Gap of a valence-bond solid of spins 3/2 and 2

An infinite chain repeats the sites A, B, C, D, E, F, of spins 3/2, 3/2, 3/2, 3/2, 2, 2. H = Σhᵢ has 3P(3) on AB, P(2) + P(3) on BC, 4P(3) on CD, 3P(5/2) + 3P(7/2) on DE, 2P(3) + 2P(4) on EF and P(5/2) + P(7/2) on FA, where P(J) projects two neighbours on total spin J. Bound the bulk gap Δ.

All bounds are rounded outwards (lower ones down, upper ones up). The percentage width comes from the printed bounds, as does the percentage after “at least”, which is rounded down.

The ground state Ω has n = 1, 2, 1, 2, 2, 2 spin-½ singlets on AB, BC, CD, DE, EF, FA, which caps J at 2, 1, 2, 3/2, 2, 3/2, and is unique by the AKLT argument. With x = Sᵢ·Sᵢ₊₁:
AB: J = 0, 1, 2, 3 has x = −15/4, −11/4, −3/4, 9/4, so h = (4x + 15)(4x + 11)(4x + 3)/1920
BC: J = 0, 1, 2, 3 has x = −15/4, −11/4, −3/4, 9/4, so h = −(4x + 15)(4x + 11)(x − 3)/360
CD: J = 0, 1, 2, 3 has x = −15/4, −11/4, −3/4, 9/4, so h = (4x + 15)(4x + 11)(4x + 3)/1440
DE: J = 1/2, 3/2, 5/2, 7/2 has x = −9/2, −3, −1/2, 3, so h = −(2x + 9)(x + 3)(x − 4)/30
EF: J = 0, 1, 2, 3, 4 has x = −6, −5, −3, 0, 4, so h = −(x + 6)(x + 5)(x + 3)(3x − 14)/630
FA: J = 1/2, 3/2, 5/2, 7/2 has x = −9/2, −3, −1/2, 3, so h = −(2x + 9)(x + 3)(x − 4)/90

Upper bounds. The single mode ΣuᵢSᵢᶻΩ is orthogonal to Ω. Sᵢᶻ raises a bond's total spin J by at most 1, so the bond costs K|uᵢ − uᵢ₊₁|², with K the product of the top J's probability, the mean squared matrix element and the first penalty. Correlations are ⟨SᵢᶻSⱼᶻ⟩ = (Sᵢ+1)(Sⱼ+1)/3 times −n/(n+2) for each bond between.
bond | J: probability | squared element | K | −n/(n+2)
AB | 0: 1/6, 1: 5/12, 2: 5/12 | 2 → 3: 7/20 | 7/16 | −1/3
BC | 0: 3/8, 1: 5/8 | 1 → 2: 2/3 | 5/12 | −1/2
CD | 0: 1/6, 1: 5/12, 2: 5/12 | 2 → 3: 7/20 | 7/12 | −1/3
DE | 1/2: 1/2, 3/2: 1/2 | 3/2 → 5/2: 7/10 | 21/20 | −1/2
EF | 0: 1/5, 1: 9/20, 2: 7/20 | 2 → 3: 4/5 | 14/25 | −1/2
FA | 1/2: 1/2, 3/2: 1/2 | 3/2 → 5/2: 7/10 | 7/20 | −1/2
For uᵢ = (−1)ⁱ a cell has energy 1359/100 and squared norm 13594/429, so Δ ≤ 0.429. Multiplying uᵢ by 2, 1, 2, 0, 1, 4 on A, B, C, D, E, F changes these to 9041/240 and 183215/1716, so Δ ≤ 0.353. Optimizing a plane wave that alters Ω's matrix-product tensors on 1, 2, 3 sites (26, 109, 397 parameters, 0.5 s) gives Δ ≤ 0.335, 0.296, 0.292 at a phase per cell of 0. On 2 sites, waves with Sᶻ = 0, 1, 2 give 0.296, 0.296, 0.780.

On three sites the penalized spins of the two bonds overlap by 6j symbols. The lowest sectors of h₁ + h₂ with several states in which both bonds can be penalized:
sites | total spin | bond spins | overlaps | least nonzero level
ABC | 3/2 | 3 × 2,3 | [[√35/20,1/20]] | (E − 1)(100E² − 400E + 273) = 0, E = (20 − √127)/10
ABC | 5/2 | 3 × 2,3 | [[√10/5,1/5]] | (E − 1)(25E² − 100E + 42) = 0, E = (10 − √58)/5
ABC | 7/2 | 3 × 2,3 | [[√3/2,1/2]] | 1
BCD | 3/2 | 2,3 × 3 | [[√35/20], [1/20]] | (E − 1)(25E² − 125E + 91) = 0, E = (25 − 3√29)/10
BCD | 5/2 | 2,3 × 3 | [[√10/5], [1/5]] | (E − 1)(25E² − 125E + 56) = 0, E = (25 − √401)/10
BCD | 7/2 | 2,3 × 3 | [[√3/2], [1/2]] | 1
CDE | 1 | 3 × 5/2 | [[√2/10]] | 14/5
CDE | 2 | 3 × 5/2,7/2 | [[3√21/35,√7/35]] | (E − 3)(25E² − 175E + 252) = 0, E = (35 − √217)/10
CDE | 3 | 3 × 5/2,7/2 | [[9√7/35,√70/35]] | (E − 3)(25E² − 175E + 144) = 0, E = (35 − √649)/10
DEF | 3/2 | 5/2,7/2 × 3 | [[3√21/35], [√7/35]] | 7/5
DEF | 5/2 | 5/2,7/2 × 3,4 | [[13√14/70,3√30/70], [3√42/70,√10/70]] | 875E⁴ − 8750E³ + 29135E² − 36300E + 12096 = 0, E = 0.5146
DEF | 7/2 | 5/2,7/2 × 3,4 | [[2√105/35,4/7], [√70/14,√6/14]] | (E − 5)(35E² − 175E + 198) = 0, E = 1.730
EFA | 3/2 | 3 × 5/2,7/2 | [[3√21/35,√7/35]] | (E − 1)(25E² − 75E + 42) = 0, E = (15 − √57)/10
EFA | 5/2 | 3,4 × 5/2,7/2 | [[13√14/70,3√42/70], [3√30/70,√10/70]] | 875E⁴ − 5250E³ + 10295E² − 7260E + 1344 = 0, E = 0.2832
EFA | 7/2 | 3,4 × 5/2,7/2 | [[2√105/35,√70/14], [4/7,√6/14]] | (E − 3)(35E² − 105E + 66) = 0, E = 0.8964
FAB | 1 | 5/2 × 3 | [[√2/10]] | 50E² − 200E + 147 = 0, E = (20 − √106)/10
FAB | 2 | 5/2,7/2 × 3 | [[3√21/35], [√7/35]] | (E − 1)(25E² − 100E + 63) = 0, E = (10 − √37)/5
FAB | 3 | 5/2,7/2 × 3 | [[9√7/35], [√70/35]] | 2/5
Over all sectors, listed or not, the nonzero levels are at least 0.4768 on ABC; 0.4975 on BCD; 0.9524 on CDE; 0.5146 on DEF; 0.2832 on EFA; 2/5 on FAB. As H² ≥ Σ(hᵢ + hᵢ₊₁)² − Σhᵢ², and h² is at most its largest weight times h, H² ≥ γH holds with γ, set by CD, equal to 0.4975 + 0.9524 − 4, which is not positive.

Lower bounds. Let εₘ be the least nonzero level of m consecutive terms with open ends. Terms more than 1 apart commute, so their products are ≥ 0, and ‖h‖ ≤ 4. Squaring the block and adding its translates, as Knabe did, then gives Δ ≥ (mεₘ − 4)/(m − 1), which no length below makes positive. More flexibly, a semidefinite program makes Σᵢⱼhᵢhⱼ/(m − |i − j|) − γΣhᵢ/m + Y⊗1 − 1⊗Y ≥ 0 on the block, where Y acts on the excited states of m − 1 terms, within each total spin. Over all translates Y cancels and only distant products are missing, so H² ≥ γH and Δ ≥ γ.
m | largest matrix | εₘ ≥ | its total spin and sites | unknowns in Y | γ | seconds
2 | 4 | 0.2832 | 5/2, EFA | 10 | fails (≈ −0.89) | 0.06
3 | 13 | 0.2810 | 2, EFAB | 126 | 0.130 | 0.3
4 | 46 | 0.2858 | 5/2, EFABC | 1576 | 0.269 | 2
5 | 160 | 0.2875 | 1, EFABCD | – | not run | 0.4

What mattered at m = 4. Each version of that inequality is limited by a worst block state (uncertified), whose products at distance 0, 1, … add up to about the best γ, in units of its energy. With Y = 0 it has 16, 40, 38, 6% of its energy on successive terms, whereas Y forces equal shares, on average over where the block starts.
version | % of its energy in the leading parts of h | products by distance | γ
Y = 0 | EF(3): 38, FA(5/2): 36, DE(5/2): 15, AB(3): 6, the rest: 5 | 1.839, −2.152, 0.227, 0.002 | none
no products beyond distance 1 | FA(5/2): 26, EF(3): 23, DE(5/2): 18, BC(2): 12, the rest: 21 | 2.027, −2.141 | none
full | FA(5/2): 43, EF(3): 21, BC(2): 15, DE(5/2): 8, the rest: 13 | 1.641, −1.538, 0.159, 0.008 | 0.269

So 0.269 ≤ Δ ≤ 0.292, a width of 7.9% of the upper bound. The bound from the best explicit u above is too high by at least 20%.